Kerr modes with pair creation on an infinite stub chain

The a are boson annihilation operators, with no limit on the numbers n = a†a. H is the sum of h over all shifts of the site numbers by multiples of 3. Enclose the ground-state energy per cell, e₀, for
  (a) h = a₂†a₂ + a₁†²a₁² + a₂†²a₂² + a₃†²a₃² − (2a₁a₂ + 2a₁a₃ + 8a₁² + 8a₂² + 3a₃a₄ + h.c.)
  (b) h = −8a₁†a₁ + 6a₂†a₂ + 6a₃†a₃ + a₁†²a₁² + 3a₂†²a₂² + a₃†²a₃² − (6a₁a₂ + a₁a₃ + 4a₁² + 2a₂² + 6a₃a₄ + 2a₃² + h.c.)
  (c) h = 6a₂†a₂ + 6a₃†a₃ + 3a₁†²a₁² + a₂†²a₂² + a₃†²a₃² − (4a₁a₂ + 3a₁a₃ + 6a₁² + 8a₂² + 4a₃a₄ + 4a₃² + h.c.)
  (d) h = 2a₁†a₁ + 2a₂†a₂ + a₃†a₃ + a₁†²a₁² + a₂†²a₂² + 2a₃†²a₃² − (3a₁a₂ + 6a₁a₃ + 6a₁² + 6a₂² + 2a₃a₄ + h.c.)

Bounds are rounded outwards (lower ones down, upper ones up). Percentages come from the rounded numbers as printed.

(a) With |A|² = A†A, put each term that changes the n's into a square:
  (1/6)|3a₁ − 4a₂†|² = 8/3 + (3/2)a₁†a₁ + (8/3)a₂†a₂ − (2a₁a₂ + h.c.)
  (1/3)|2a₁ − 3a₃†|² = 3 + (4/3)a₁†a₁ + 3a₃†a₃ − (2a₁a₃ + h.c.)
  (1/2)|3a₃ − 2a₄†|² = 2 + (9/2)a₃†a₃ + 2a₄†a₄ − (3a₃a₄ + h.c.)
  (4/5)|−10 + a₁²|² = 80 + (4/5)a₁†²a₁² − (8a₁² + h.c.)
  (8/9)|−9 + a₂²|² = 72 + (8/9)a₂†²a₂² − (8a₂² + h.c.)
Since a†²a² = n(n − 1), what is left, up to shifts, is −479/3 and a function of each whole number n:
  (1/5)n₁(n₁ − 1) − (29/6)n₁ ≥ −949/30, at n₁ = 13
  (1/9)n₂(n₂ − 1) − (5/3)n₂ ≥ −64/9, at n₂ = 8
  n₃(n₃ − 1) − (15/2)n₃ ≥ −18, at n₃ = 4
The squares are nonnegative, so adding all this gives e₀ ≥ −216.4112.

For an upper bound, take coherent states with α = (3, 3, 2) in every cell, which replace each a and a† by its α. Then ⟨h⟩ = 9 + 81 + 81 + 16 − 4·9 − 4·6 − 16·9 − 16·9 − 6·6 = −197.

Hence −216.4112 ≤ e₀ ≤ −197, a gap of 9.9% of the trial energy's depth below the vacuum (at 0).

(b) Take
  3|a₁ − 2a₂†|² = 12 + 3a₁†a₁ + 12a₂†a₂ − (6a₁a₂ + h.c.)
  (1/6)|2a₁ − 3a₃†|² = 3/2 + (2/3)a₁†a₁ + (3/2)a₃†a₃ − (a₁a₃ + h.c.)
  |3a₃ − 2a₄†|² = 4 + 9a₃†a₃ + 4a₄†a₄ − (6a₃a₄ + h.c.)
  (1/3)|−12 + a₁²|² = 48 + (1/3)a₁†²a₁² − (4a₁² + h.c.)
  (1/3)|−3 + 2a₂²|² = 3 + (4/3)a₂†²a₂² − (2a₂² + h.c.)
  (1/2)|−4 + a₃²|² = 8 + (1/2)a₃†²a₃² − (2a₃² + h.c.)
What is left, up to shifts, is −153/2 and
  (2/3)n₁(n₁ − 1) − (47/3)n₁ ≥ −100, at n₁ = 12
  (5/3)n₂(n₂ − 1) − 6n₂ ≥ −26/3, at n₂ = 2
  (1/2)n₃(n₃ − 1) − (9/2)n₃ ≥ −25/2, at n₃ = 5
So e₀ ≥ −593/3 ≥ −197.6667.

For an upper bound, take coherent states with α = (3.5, 1.5, 2) in every cell. Then ⟨h⟩ = −8·12.25 + 6·2.25 + 6·4 + 150.0625 + 3·5.0625 + 16 − 12·5.25 − 2·7 − 8·12.25 − 4·2.25 − 12·7 − 4·4 = −163.25.

Hence −197.6667 ≤ e₀ ≤ −163.25, a gap of 21% of the trial energy's depth below the vacuum (at 0).

(c) Take
  (2/3)|2a₁ − 3a₂†|² = 6 + (8/3)a₁†a₁ + 6a₂†a₂ − (4a₁a₂ + h.c.)
  3|a₁ − a₃†|² = 3 + 3a₁†a₁ + 3a₃†a₃ − (3a₁a₃ + h.c.)
  4|a₃ − a₄†|² = 4 + 4a₃†a₃ + 4a₄†a₄ − (4a₃a₄ + h.c.)
  (3/7)|−7 + 2a₁²|² = 21 + (12/7)a₁†²a₁² − (6a₁² + h.c.)
  |−8 + a₂²|² = 64 + a₂†²a₂² − (8a₂² + h.c.)
  (2/9)|−9 + 2a₃²|² = 18 + (8/9)a₃†²a₃² − (4a₃² + h.c.)
What is left, up to shifts, is −116 and
  (9/7)n₁(n₁ − 1) − (29/3)n₁ ≥ −488/21, at n₁ = 4
  nothing on site 2
  (1/9)n₃(n₃ − 1) − n₃ ≥ −25/9, at n₃ = 5
So e₀ ≥ −8947/63 ≥ −142.0159.

For an upper bound, take coherent states with α = (2, 2.5, 2) in every cell. Then ⟨h⟩ = 6·6.25 + 6·4 + 3·16 + 39.0625 + 16 − 8·5 − 6·4 − 12·4 − 16·6.25 − 8·4 − 8·4 = −111.4375.

Hence −142.0159 ≤ e₀ ≤ −111.4375, a gap of 27% of the trial energy's depth below the vacuum (at 0).

(d) Take
  (3/20)|4a₁ − 5a₂†|² = 15/4 + (12/5)a₁†a₁ + (15/4)a₂†a₂ − (3a₁a₂ + h.c.)
  |2a₁ − 3a₃†|² = 9 + 4a₁†a₁ + 9a₃†a₃ − (6a₁a₃ + h.c.)
  |2a₃ − a₄†|² = 1 + 4a₃†a₃ + a₄†a₄ − (2a₃a₄ + h.c.)
  (2/3)|−9 + a₁²|² = 54 + (2/3)a₁†²a₁² − (6a₁² + h.c.)
  (6/7)|−7 + a₂²|² = 42 + (6/7)a₂†²a₂² − (6a₂² + h.c.)
What is left, up to shifts, is −439/4 and
  (1/3)n₁(n₁ − 1) − (27/5)n₁ ≥ −123/5, at n₁ = 9
  (1/7)n₂(n₂ − 1) − (7/4)n₂ ≥ −25/4, at n₂ = 7
  2n₃(n₃ − 1) − 12n₃ ≥ −24, at n₃ = 3
So e₀ ≥ −823/5 = −164.6.

For an upper bound, take coherent states with α = (3, 2.6, 1.8) in every cell. Then ⟨h⟩ = 2·9 + 2·6.76 + 3.24 + 81 + 45.6976 + 2·10.4976 − 6·7.8 − 12·5.4 − 12·9 − 12·6.76 − 4·5.4 = −139.8672.

Hence −164.6 ≤ e₀ ≤ −139.8672, a gap of 18% of the trial energy's depth below the vacuum (at 0).